The best order of 8 unequal ions in a linear harmonic trap

8 classical particles move on the x axis: 3 of kind A (charge q = 2, trap energy x²), 3 of kind B (charge q = 3, trap energy 1.5x²) and 2 of kind C (charge q = 4, trap energy 2x²). A pair at distance r adds qq′/r. Find the order in the ground state, and enclose its energy E₀.

Bounds, including the cost of other orders, are rounded outwards (lower ones down, upper ones up), and the closest rival's energy down and its slack up. Percentages come from the printed bounds.

Clusters first. Write each trap energy as kx²/2. The k total 23, so Lagrange's identity bounds the trap energy below by Σ_pairs kk′r²/46, and each pair can be minimized alone.
pair | number | energy | best r | minimum
AA | 3 | (2/23)r² + 4/r | 2.844 | 2.1098
AB | 9 | (3/23)r² + 6/r | 2.844 | 3.1647
AC | 6 | (4/23)r² + 8/r | 2.844 | 4.2196
BB | 3 | (9/46)r² + 9/r | 2.844 | 4.7471
BC | 6 | (6/23)r² + 12/r | 2.844 | 6.3294
CC | 1 | (8/23)r² + 16/r | 2.844 | 8.4392
So E₀ ≥ 120.78. The sum of a triple's three such pair energies has the minimum (certified as below) AAA 7.062 (×1), ABA 9.304 (×9), ACA 11.501 (×6), ABB 12.269 (×9), ACB 15.044 (×18), ACC 18.544 (×3), BBB 15.889 (×1), BCB 19.266 (×6), BCC 23.431 (×3). Each pair lies in 6 triples, and dividing the total by 6 gives E₀ ≥ 133.07. The 70 clusters of 4, divided by 15, give 142.76. The 56 clusters of 5, divided by 20, give 150.58.

In a fixed order each pair energy is convex in x′ − x, so it lies above its tangent at trial positions, a constant force qq′/r². The particles then decouple. With G the net force on one from the others, minimizing kx²/2 − Gx gives E ≥ E_trial − Σ (kx − G)²/(2k) for that whole order. Take AABCCBBA at −3.77, −2.79, −1.83, −0.73, 0.44, 1.53, 2.59, 3.72. For each later particle, a row gives the distance, the pair energy and the force on that particle.
A₁ | 0.98, 4.0816, 4.165 | 1.94, 3.0928, 1.594 | 3.04, 2.6316, 0.866 | 4.21, 1.9002, 0.451 | 5.3, 1.1321, 0.214 | 6.36, 0.9434, 0.148 | 7.49, 0.534, 0.071
A₂ | 0.96, 6.25, 6.51 | 2.06, 3.8835, 1.885 | 3.23, 2.4768, 0.767 | 4.32, 1.3889, 0.322 | 5.38, 1.1152, 0.207 | 6.51, 0.6144, 0.094
B₃ | 1.1, 10.9091, 9.917 | 2.27, 5.2863, 2.329 | 3.36, 2.6786, 0.797 | 4.42, 2.0362, 0.461 | 5.55, 1.0811, 0.195
C₄ | 1.17, 13.6752, 11.688 | 2.26, 5.3097, 2.349 | 3.32, 3.6145, 1.089 | 4.45, 1.7978, 0.404
C₅ | 1.09, 11.0092, 10.1 | 2.15, 5.5814, 2.596 | 3.28, 2.439, 0.744
B₆ | 1.06, 8.4906, 8.01 | 2.19, 2.7397, 1.251
B₇ | 1.13, 5.3097, 4.699
particle | G | kx | slack
A₁ | −7.509 | −7.54 | 0.00024
A₂ | −5.62 | −5.58 | 0.00040
B₃ | −5.595 | −5.49 | 0.0018
C₄ | −2.862 | −2.92 | 0.00042
C₅ | 1.795 | 1.76 | 0.00015
B₆ | 4.521 | 4.59 | 0.00079
B₇ | 7.812 | 7.77 | 0.00029
A₈ | 7.458 | 7.44 | 8.1×10⁻⁵
The rows' pair energies sum to 14.3157 + 15.7288 + 21.9913 + 24.3972 + 19.0296 + 11.2303 + 5.3097, and the trap adds 55.8853. The minimum for AABCCBBA is therefore in [167.8837, 167.8880].

trial for AABCCBBA | lower | upper | gap/E₀
equal spacing 1.1 from −3.95, matched to the equilibrium | 164.8 | 168.4 | 2.1%
equilibrium rounded to 0.1 | 166.5 | 168.0 | 0.89%
equilibrium rounded to 0.01 | 167.8837 | 167.8880 | 0.0026%
equilibrium rounded to 0.001 | 167.88738 | 167.88755 | 0.00010%
Measured from the final upper bound, the cluster bounds leave 28%, 21%, 15% and 10%.

The closest rival, AABBCCBA, taken at −3.79, −2.81, −1.86, −0.87, 0.19, 1.38, 2.56, 3.7, has the unbalanced forces 0.076, −0.105, 0.003, −0.012, 0.085, −0.057, 0.04, −0.0005, so it can't go below its energy less its slack, 168.007 − 0.006 = 168.001. Certifying all 280 orders (up to reflection) at their equilibria, in interval arithmetic, took 0.5 s. The table has the lowest 14 and the highest two.
rank | order | spacings | E, at least
1 | AABCCBBA | 0.98, 0.96, 1.10, 1.17, 1.09, 1.06, 1.13 | 167.88753
2 | AABBCCBA | 0.97, 0.95, 0.99, 1.06, 1.19, 1.18, 1.14 | 168.007
3 | AABCBCBA | 0.98, 0.96, 1.10, 1.06, 1.08, 1.18, 1.14 | 168.017
4 | AACBCBBA | 0.99, 1.07, 1.09, 1.06, 1.08, 1.06, 1.13 | 168.046
5 | AACCBBBA | 0.99, 1.08, 1.20, 1.06, 0.98, 1.05, 1.13 | 168.076
6 | ABACCBBA | 1.12, 0.93, 0.97, 1.17, 1.09, 1.06, 1.13 | 168.131
7 | AACBBCBA | 0.98, 1.07, 1.08, 0.95, 1.07, 1.17, 1.14 | 168.203
8 | ABACBCBA | 1.12, 0.92, 0.96, 1.06, 1.08, 1.18, 1.14 | 168.265
9 | ABABCCBA | 1.12, 0.92, 0.86, 1.06, 1.19, 1.18, 1.14 | 168.282
10 | AABBCBCA | 0.97, 0.95, 0.99, 1.06, 1.07, 1.15, 1.27 | 168.336
11 | ABBCACBA | 1.13, 1.06, 1.08, 0.93, 0.95, 1.17, 1.14 | 168.353
12 | AABCBBCA | 0.98, 0.96, 1.10, 1.05, 0.97, 1.14, 1.26 | 168.373
13 | ABBACCBA | 1.12, 1.05, 0.85, 0.93, 1.18, 1.18, 1.14 | 168.382
14 | AABCCBAB | 0.98, 0.96, 1.10, 1.17, 1.08, 0.92, 1.04 | 168.399
279 | CBAABABC | 1.23, 0.85, 0.70, 0.80, 0.82, 0.86, 1.23 | 171.98
280 | CBAAABBC | 1.23, 0.85, 0.70, 0.69, 0.81, 0.98, 1.24 | 172.10
The first equilibrium's energy is at most 167.88754. So 167.88753 ≤ E₀ ≤ 167.88754, and the ground state is AABCCBBA. Any inequivalent order costs at least 0.11 more, about 0.066% of E₀.